Weighted clusters for the transverse-field Ising ferromagnet on the line graph of the simple cubic lattice, J = (−1, −1), h = 4

Spins 1/2 with Pauli matrices X, Y, Z sit on the infinite line graph of the simple cubic lattice (a site on each of its bonds, with two sites joined if those bonds meet). Its 3D cell has three sites (A1 to A3), and A2(0,1,0) is A2 shifted by (0,1,0) cells. Each cell's 15 bonds form two symmetry classes:
class 1, J₁ = −1: A1–A2, A1–A2(0,1,0), A1–A2(0,0,1), A1–A2(0,1,1), A1–A3, A1–A3(1,0,0), A1–A3(0,1,0), A1–A3(1,1,0), A2–A3, A2–A3(1,0,0), A2–A3(0,0,−1), A2–A3(1,0,−1) (making a connected net)
class 2, J₂ = −1: A1–A1(0,1,0), A2–A2(0,0,1), A3–A3(1,0,0) (making chains)
H = Σ J ZᵢZⱼ − h Σ Xᵢ counts each bond once, with h = 4. Bound the ground-state energy per site, e.

Bounds are rounded outwards (lower ones down, upper ones up). Gaps and percentages come from the printed numbers.

Let z₁, z₂ be the means of ⟨ZZ⟩ over each class and x that of ⟨X⟩ over the sites. Then e = −4z₁ − z₂ − 4x. A site's X term anticommutes with its half of its bonds, of norm 5. Their squares add, so e ≥ −√(4² + 5²) ≥ −6.4032.

Any state bounds e from above. These repeat a unit along the given cell vectors, perhaps with commuting or disjoint gates on top, so that interval arithmetic can evaluate them on the infinite lattice.
optimized unit | repeated by | e ≤
three unentangled spins | (1,0,0) (0,1,0) (0,0,1) | −5.8 + 10⁻⁶
three spins with 15 commuting gates exp(−iθSᶻSᶻ), one a bond, in local axes | (1,0,0) (0,1,0) (0,0,1) | −5.8036
one 12-site cluster | (1,1,0) (1,0,−2) (1,−1,0) | −5.8019
one 12-site cluster joined by three 4-site gates | (1,1,0) (1,0,−2) (1,−1,0) | −5.8029

For Anderson's cluster bound, spread one cell's total couplings, −12 for z₁, −3 for z₂ and −12 for x, over the matching terms in a cluster, to make an operator W. Averaged over its symmetry copies, ⟨W⟩ = 3e in the ground state, so e ≥ λ/3 for its lowest eigenvalue λ. The weights can be tuned, and other terms added with weights that cancel over equivalent places, since neither changes that average. These are six of 50 clusters tried with tuned weights, each the best trade-off of bound and simplicity in its size range, except III, picked as a weaker contrast:
I, a 5-site simplex: A1, A2, A3, A1(0,−1,0), A3(1,0,0)
II, a 6-site simplex: A1, A2, A3, A1(0,−1,0), A2(0,0,1), A3(1,0,0)
III, a class-1 triangle with three of its 18 neighbours: A1, A2, A3, A1(0,1,0), A2(0,0,−1), A3(−1,0,0)
IV, A1 with eight of its ten neighbours: A1, A2, A3, A2(0,1,0), A2(0,0,1), A3(1,0,0), A3(0,1,0), A2(0,1,1), A3(1,1,0)
V, A1 with its ten neighbours: A1, A1(0,1,0), A1(0,−1,0), A2, A3, A2(0,1,0), A2(0,0,1), A3(1,0,0), A3(0,1,0), A2(0,1,1), A3(1,1,0)
VI, A1 with its ten neighbours and two further sites: A1, A1(0,1,0), A1(0,−1,0), A1(0,2,0), A1(0,−2,0), A2, A3, A2(0,1,0), A2(0,0,1), A3(1,0,0), A3(0,1,0), A2(0,1,1), A3(1,1,0)

The table has certified lower bounds on e, with the number of free weights in brackets. The gap is from a row's best bound to the best trial state's energy, relative to that energy's magnitude, 5.8036.
cluster | sites | bonds by class | equal weights | tuned weights | added pair terms | added three-site terms | gap | seconds
I | 5 | 8+2 | −5.8616 | −5.8616 (2) | −5.8616 (4) | −5.8616 (11) | 1.0% | 0.1
II | 6 | 12+3 | −5.8331 | none free | none free | none free | 0.51% | 0.1
III | 6 | 3+3 | −6.5196 | −5.8580 (1) | none free | none free | 0.94% | 0.2
IV | 9 | 16+4 | −5.8505 | −5.8122 (2) | −5.8119 (4) | −5.8115 (11) | 0.14% | 0.5
V | 11 | 24+6 | −5.8391 | −5.8070 (5) | −5.8052 (11) | −5.8048 (35) | 0.021% | 12
VI | 13 | 24+8 | −6.0401 | −5.8065 (7) | −5.8047 (21) | not run | 0.019% | 16
On VI, tuned weights close 99% of the gap from −6.0401 and added pair terms 0.76%.

Number the sites of IV from 1 to 9. Each row's terms share its weight evenly.
for | terms | equal weight | mean in a ground state of that W | tuned weight
z₁ | 1–2, 1–3, 1–4, 1–5, 1–6, 1–7, 1–8, 1–9 | −6 | 0.857 | −9.6
z₁ | 2–3, 2–6, 3–5, 4–7, 4–9, 5–6, 7–8, 8–9 | −6 | 0.798 | −2.4
z₂ | 2–5, 3–6, 4–8, 7–9 | −3 | 0.798 | −3
x | 1 | −4/3 | 0.260 | −3.9
x | 2, 3, 4, 5, 6, 7, 8, 9 | −32/3 | 0.457 | −8.1
Equal weights let x be 0.260 on site 1 but 0.457 on the equivalent site 2. Tuning gives these two terms the weights −3.9 and −1.0, and both means become 0.416 in a mixture of the tuned W's lowest states. With these rounded weights, interval Cholesky factorization proves W ≥ −17.4366, so e ≥ −5.8122.

The best lower bound is the table's entry for VI with added pair terms, whose certificate isn't printed. So −5.8047 ≤ e ≤ −5.8036. Quantum Monte Carlo on 1536 sites at temperature 1/10 gives an uncertified −5.8045 ± 0.0015.

Retuning cluster V, without added terms, at other values of h gives these bounds, beside its uncertified means:
h | e ≥ | z₁ | z₂ | x
1 | −5.0501 | 0.99 | 0.99 | 0.10
2 | −5.2004 | 0.96 | 0.96 | 0.20
3 | −5.4520 | 0.91 | 0.91 | 0.30
5 | −6.2706 | 0.73 | 0.73 | 0.52
6 | −6.8553 | 0.59 | 0.59 | 0.65
8 | −8.4042 | 0.28 | 0.28 | 0.87
Used as a trial state at another h, the original ground state has energy e + (−x)(h − 4), which can't be below that row's bound. Since e ≤ −5.8036, h = 5 gives x ≤ (−6.2706 + 5.8036)/(−1) ≤ 0.467 and h = 3 gives x ≥ (−5.4520 + 5.8036)/1 ≥ 0.351.